The saturation field of a spin-½ Heisenberg strip with two sites, two triangles and four squares per cell

Each cell n ∈ ℤ has spins aₙ and bₙ of length ½ (ħ = 1), and

H = H₀ − h Sᶻ_total, with H₀ = Σₙ [aₙ·bₙ + bₙ·aₙ₊₂ + aₙ·aₙ₊₁ + aₙ·aₙ₊₂ + bₙ·bₙ₊₁].

Bracket h_sat, the least h at which the polarized state is a ground state.

Upper bounds are rounded up.

The polarized state has ⟨H₀⟩ = 1.25 per cell. A magnon (one spin lowered by a step) of momentum k costs an eigenvalue of h + T, where the Hermitian matrix T has

T_aa = −3 + cos k + cos 2k, T_bb = −2 + cos k, T_ab = 0.5 (1 + e^(−2ik)).

With u = cos k, det(h + T) = h² + 2u²h + 2uh − 6h + 2u³ − 4u² − 6u + 8. This is h(h − 2) at k = 0 and (h − 4)(h − 2) at k = π. Over all k, the largest root in h occurs at k ≈ 0.617π. Below it a magnon lowers the energy, so h_sat ≥ h₁ ≈ 4.17231.

For each spin let ν = ½ − Sᶻ and β = S⁺. Then, summing the quadratic form over sites, H = const + β†(h + T)β + V, with

V = Σₙ [ν(aₙ)ν(bₙ) + ν(bₙ)ν(aₙ₊₂) + ν(aₙ)ν(aₙ₊₁) + ν(aₙ)ν(aₙ₊₂) + ν(bₙ)ν(bₙ₊₁)].

Every part is nonnegative at h₁, so h_sat = h₁ exactly.

For comparison, H is the sum of the translates of

K = (1/2) (a₁·b₁ + a₂·b₂ + a₁·a₂ + a₂·a₃) + b₁·a₃ + a₁·a₃ + b₁·b₂ − h[(1/3) (aᶻ₁ + aᶻ₂ + aᶻ₃) + (1/2) (bᶻ₁ + bᶻ₂)],

whose polarized state lies below all its states with 1, 2, 3 and 4 magnons beyond h ≈ 5.143, 3.530, 2.444 and 1.234 respectively (no larger number needs more than the highest of these), so h_sat ≤ 5.143. Adding to K the best terms that cancel between translates gives 4.17232.

With coupling g on bₙ·bₙ₊₁, the cluster b₁…b₄ confirms each h₁ as h_sat to 0.00001:

g | h₁ | reached at
−1 | 4.1409 | k ≈ 0.591π
0.25 | 4.1519 | k ≈ 0.599π
0.5 | 4.1563 | k ≈ 0.602π
1.5 | (7 + √5)/2 ≈ 4.6180 | k = π
2 | 4 + √2 ≈ 5.4142 | k = π
3 | 5 + √5 ≈ 7.2361 | k = π